Density-matrix bounds for triplet oxyallyl (C₃H₄O) as it twists about C1–C2, (6e, 6o)

The model geometry, chosen for the triplet, is planar C2v, with these bond lengths in Å: C1–C2, C2–C3 1.44; C2–O 1.26; C1–H1, C3–H4 1.09; C1–H2, C3–H3 1.09. Angles: C3–C2–C1 121°, H1–C1–C2 118°, H2–C1–C2 122°. Dihedral: C3–C2–C1–H1 180°. From there the two halves turn rigidly about C1–C2, until the dihedral H1–C1–C2–C3 is θ = 180°, 160°, 140°, 125°, 110°, 100° and 90°. At each point H is the Coulomb Hamiltonian of 6 electrons in the 6 natural orbitals of a triplet CASSCF/6-31G solution, with 12 inner orbitals kept full. This finite model is defined by its integrals in double precision, and its lower bounds say nothing about the continuum.

Orbitals at 180° (main atomic weights):
1: σ(C1–C2); C1 2p 38%, C2 2p 34%
2: π(C–C, C–O); C2 2p 46%, O 2p 33%
3: nonbonding π; C3 2p 46%, O 2p 44%
4: nonbonding π; C1 2p 63%, C3 2p 30%
5: π*(C–C, C–O); C2 2p 52%, O 2p 18%
6: σ*(C1–C2); C1 2p 28%, C2 2p 26%, C2 2s 22%

E(θ) is H's lowest triplet eigenvalue, in millihartree (mEh) from −190.617 hartree. The correlation energy will mean its depth below Φ, the high-spin determinant of these orbitals with most weight in that state. How do the lower bounds hold up along this path, and what do they prove about its shape?

Energy bounds are rounded outwards (lower ones down, upper ones up). The gaps and percentages that follow come from the printed numbers.

⟨H⟩ is linear in the one- and two-electron density matrices (the moments), so its minimum under conditions that every state obeys is a lower bound, here certified in interval arithmetic. The minimizing moments are called the optimum. With annihilators a, occupations n = a†a and their total N, ⟨B†B⟩ ≥ 0 for any linear combination B of monomials aa (D), a†a† (Q) or a†a (G). For aaa (T1) or a†aa (T2), the three-electron terms cancel in ⟨B†B + BB†⟩ ≥ 0. With S_z = S = 1, the sum rules are ⟨X(N↑ − 4)⟩ = ⟨X(N↓ − 2)⟩ = ⟨XS₊⟩ = 0 for X = 1 or a†a.

Full CI gives the trial state Ψ, which is numerically exact, so the gaps below are the lower bounds' own slack.
θ | natural occupations | weight of Φ | correlation energy | E ≤
180° | 1.98 1.91 1.00 1.00 0.09 0.02 | 0.91 | 76.5 | −76.424
160° | 1.98 1.90 1.00 1.00 0.09 0.02 | 0.91 | 76.1 | −73.247
140° | 1.98 1.90 1.00 1.00 0.10 0.02 | 0.91 | 74.2 | −65.281
125° | 1.98 1.90 1.00 1.00 0.10 0.02 | 0.91 | 71.9 | −58.689
110° | 1.98 1.89 1.00 1.00 0.10 0.02 | 0.92 | 70.2 | −53.729
100° | 1.98 1.89 1.00 1.00 0.10 0.02 | 0.92 | 69.6 | −51.854
90° | 1.98 1.89 1.00 1.00 0.10 0.02 | 0.92 | 69.5 | −51.220

Lower bounds, with each gap as a share of the correlation energy:
θ | DQ | DQG | DQG+T1 | DQG+T1+T2
180° | −159.0 (108%) | −78.99 (3.4%) | −76.710 (0.37%) | −76.479 (0.072%)
160° | −152.0 (103%) | −75.85 (3.4%) | −73.519 (0.36%) | −73.298 (0.067%)
140° | −132.0 (90%) | −67.89 (3.5%) | −65.513 (0.31%) | −65.319 (0.051%)
125° | −112.5 (75%) | −61.20 (3.5%) | −58.884 (0.27%) | −58.715 (0.036%)
110° | −96.0 (60%) | −56.09 (3.4%) | −53.904 (0.25%) | −53.745 (0.023%)
100° | −89.6 (54%) | −54.12 (3.3%) | −52.033 (0.26%) | −51.867 (0.019%)
90° | −88.0 (53%) | −53.43 (3.2%) | −51.402 (0.26%) | −51.231 (0.016%)
mean seconds | 0.6 | 1.0 | 1.7 | 9.7

Next is the DQG optimum, uncertified. An eigenvalue is the least value of a condition's mean square over B with coefficients of norm 1 (– if above −10⁻⁵).
θ | DQG gap | largest difference from Ψ's occupations | T1 eigenvalue | T2 eigenvalue | gap closed by T1
180° | 2.566 | 0.0031 | −0.0028 | −0.0044 | 89%
160° | 2.603 | 0.0031 | −0.0028 | −0.0044 | 90%
140° | 2.609 | 0.0029 | −0.0028 | −0.0041 | 91%
125° | 2.511 | 0.0024 | −0.0025 | −0.0039 | 92%
110° | 2.361 | 0.0021 | −0.0024 | −0.0038 | 93%
100° | 2.266 | 0.0023 | −0.0023 | −0.0037 | 92%
90° | 2.21 | 0.0025 | −0.0023 | −0.0037 | 92%

At 180°, Ψ has the leading weights |221100⟩ 0.913, |211110⟩ 0.056, |201120⟩ 0.013 (digits are occupations of that point's natural orbitals, in order). The DQG optimum violates T2, for example on orbitals 1 [σ(C1–C2)], 4 [nonbonding π] and 6 [σ*(C1–C2)]. Take B₁ = a†₄↑a₁↓a₁↑ and B₂ = a†₄↓a₆↓a₁↓ (braces are anticommutators).
rounded mean of | Ψ | DQG
{B₁†, B₁} = n₁↑n₁↓(1−n₄↑) + (1−n₁↑)(1−n₁↓)n₄↑ = n₄↑ + n₁↑n₁↓ − n₁↑n₄↑ − n₁↓n₄↑ | 0.0157 | 0.0146
{B₂†, B₂} = n₁↓(1−n₄↓)n₆↓ + (1−n₁↓)n₄↓(1−n₆↓) | 0.0012 | 0.0010
{B₁†, B₂} = −[n₁↓ + (1−n₁↓)]a†₁↑a†₄↓a₆↓a₄↑ = −a†₁↑a†₄↓a₆↓a₄↑ | −0.0037 | −0.0054
In the last column the cross term's size exceeds the Cauchy–Schwarz limit √(0.0146×0.0010) = 0.0038. For B = B₁ + 2B₂, ⟨B†B + BB†⟩ = 0.0146 + 4×0.0010 − 4×0.0054 = −0.0030, against 0.0057 in Ψ. Alone, this 2×2 block gives E ≥ −78.95, closing 1.6% of the gap.

That optimum also violates T1, for example on orbitals 1 [σ(C1–C2)], 4 [nonbonding π] and 6 [σ*(C1–C2)]. Take B₁ = a₆↓a₆↑a₄↑ and B₂ = a₆↑a₄↓a₁↑.
rounded mean of | Ψ | DQG
{B₁†, B₁} = n₄↑n₆↑n₆↓ + (1−n₄↑)(1−n₆↑)(1−n₆↓) = 1 − n₄↑ − n₆↑ − n₆↓ + n₄↑n₆↑ + n₄↑n₆↓ + n₆↑n₆↓ | 0.0156 | 0.0151
{B₂†, B₂} = n₁↑n₄↓n₆↑ + (1−n₁↑)(1−n₄↓)(1−n₆↑) | 0.0011 | 0.0010
{B₁†, B₂} = −[n₆↑ + (1−n₆↑)]a†₄↑a†₆↓a₄↓a₁↑ = −a†₄↑a†₆↓a₄↓a₁↑ | −0.0037 | −0.0054
In the last column the cross term's size exceeds the Cauchy–Schwarz limit √(0.0151×0.0010) = 0.0039. For B = B₁ + 2B₂, ⟨B†B + BB†⟩ = 0.0151 + 4×0.0010 − 4×0.0054 = −0.0025, against 0.0052 in Ψ. Alone, this 2×2 block gives E ≥ −78.96, closing 1.2% of the gap.

At 140°, where the DQG gap is largest in mEh, Ψ has the leading weights |221100⟩ 0.913, |211110⟩ 0.052, |201120⟩ 0.017. The DQG optimum violates T1, for example on orbitals 1 [σ(C1–C2)], 2 [π(C2–C3, C2–O)] and 6 [σ*(C1–C2)]. Take B₁ = a₆↓a₂↓a₂↑ and B₂ = a₆↓a₁↓a₁↑.
rounded mean of | Ψ | DQG
{B₁†, B₁} = n₂↑n₂↓n₆↓ + (1−n₂↑)(1−n₂↓)(1−n₆↓) = 1 − n₂↑ − n₂↓ − n₆↓ + n₂↑n₂↓ + n₂↑n₆↓ + n₂↓n₆↓ | 0.0277 | 0.0256
{B₂†, B₂} = n₁↑n₁↓n₆↓ + (1−n₁↑)(1−n₁↓)(1−n₆↓) | 0.0002 | −0.0001
{B₁†, B₂} = [n₆↓ + (1−n₆↓)]a†₂↑a†₂↓a₁↓a₁↑ = a†₂↑a†₂↓a₁↓a₁↑ | 0.0019 | 0.0034
The last column's −0.0001 for B₂ is already impossible, and the cross term makes it worse. For B = B₁ − 5B₂, ⟨B†B + BB†⟩ = 0.0256 − 25×0.0001 − 10×0.0034 = −0.0109, against 0.0137 in Ψ. Alone, this 2×2 block gives E ≥ −67.85, closing 1.5% of the gap.

That optimum also violates T2, for example on orbitals 1 [σ(C1–C2)], 4 [nonbonding] and 6 [σ*(C1–C2)]. Take B₁ = a†₄↓a₆↓a₆↑ and B₂ = a†₄↑a₆↑a₁↑.
rounded mean of | Ψ | DQG
{B₁†, B₁} = (1−n₄↓)n₆↑n₆↓ + n₄↓(1−n₆↑)(1−n₆↓) = n₄↓ − n₄↓n₆↑ − n₄↓n₆↓ + n₆↑n₆↓ | 0.0119 | 0.0112
{B₂†, B₂} = n₁↑(1−n₄↑)n₆↑ + (1−n₁↑)n₄↑(1−n₆↑) | 0.0013 | 0.0012
{B₁†, B₂} = −[n₆↑ + (1−n₆↑)]a†₄↑a†₆↓a₄↓a₁↑ = −a†₄↑a†₆↓a₄↓a₁↑ | −0.0033 | −0.0046
In the last column the cross term's size exceeds the Cauchy–Schwarz limit √(0.0112×0.0012) = 0.0037. For B = B₁ + 2B₂, ⟨B†B + BB†⟩ = 0.0112 + 4×0.0012 − 4×0.0046 = −0.0024, against 0.0039 in Ψ. Alone, this 2×2 block gives E ≥ −67.87, closing 0.8% of the gap.

At 90°, Ψ has the leading weights |221100⟩ 0.916, |211110⟩ 0.041, |201120⟩ 0.026. The DQG optimum violates T1, for example on orbitals 1 [σ(C1–C2)], 2 [π(C2–C3, C2–O)], 5 [π*(C2–C3, C2–O)] and 6 [σ*(C1–C2)]. Take B₁ = a₆↓a₆↑a₂↑ and B₂ = a₆↓a₅↑a₁↑.
rounded mean of | Ψ | DQG
{B₁†, B₁} = n₂↑n₆↑n₆↓ + (1−n₂↑)(1−n₆↑)(1−n₆↓) = 1 − n₂↑ − n₆↑ − n₆↓ + n₂↑n₆↑ + n₂↑n₆↓ + n₆↑n₆↓ | 0.0444 | 0.0440
{B₂†, B₂} = n₁↑n₅↑n₆↓ + (1−n₁↑)(1−n₅↑)(1−n₆↓) | 0.0012 | 0.0006
{B₁†, B₂} = [n₆↓ + (1−n₆↓)]a†₂↑a†₆↑a₅↑a₁↑ = a†₂↑a†₆↑a₅↑a₁↑ | −0.0065 | −0.0082
In the last column the cross term's size exceeds the Cauchy–Schwarz limit √(0.0440×0.0006) = 0.0051. For B = B₁ + 4B₂, ⟨B†B + BB†⟩ = 0.0440 + 16×0.0006 − 8×0.0082 = −0.0120, against 0.0116 in Ψ. Alone, this 2×2 block gives E ≥ −53.41, closing 0.9% of the gap.

One point's lower bound and another's upper bound enclose E(90°) − E(180°), which the trial energies put at 25.204.
conditions | at least | at most | width over that
DQG | −53.43 − (−76.424) = 22.994 | −51.220 − (−78.99) = 27.77 | 19%
DQG+T1 | −51.402 − (−76.424) = 25.022 | −51.220 − (−76.710) = 25.49 | 1.9%
DQG+T1+T2 | −51.231 − (−76.424) = 25.193 | −51.220 − (−76.479) = 25.259 | 0.26%
DQG proves that 180° is the lowest of these points in this orbital space, whereas DQ cannot rule out 160°, 140°, 125°, 110°, 100° or 90°.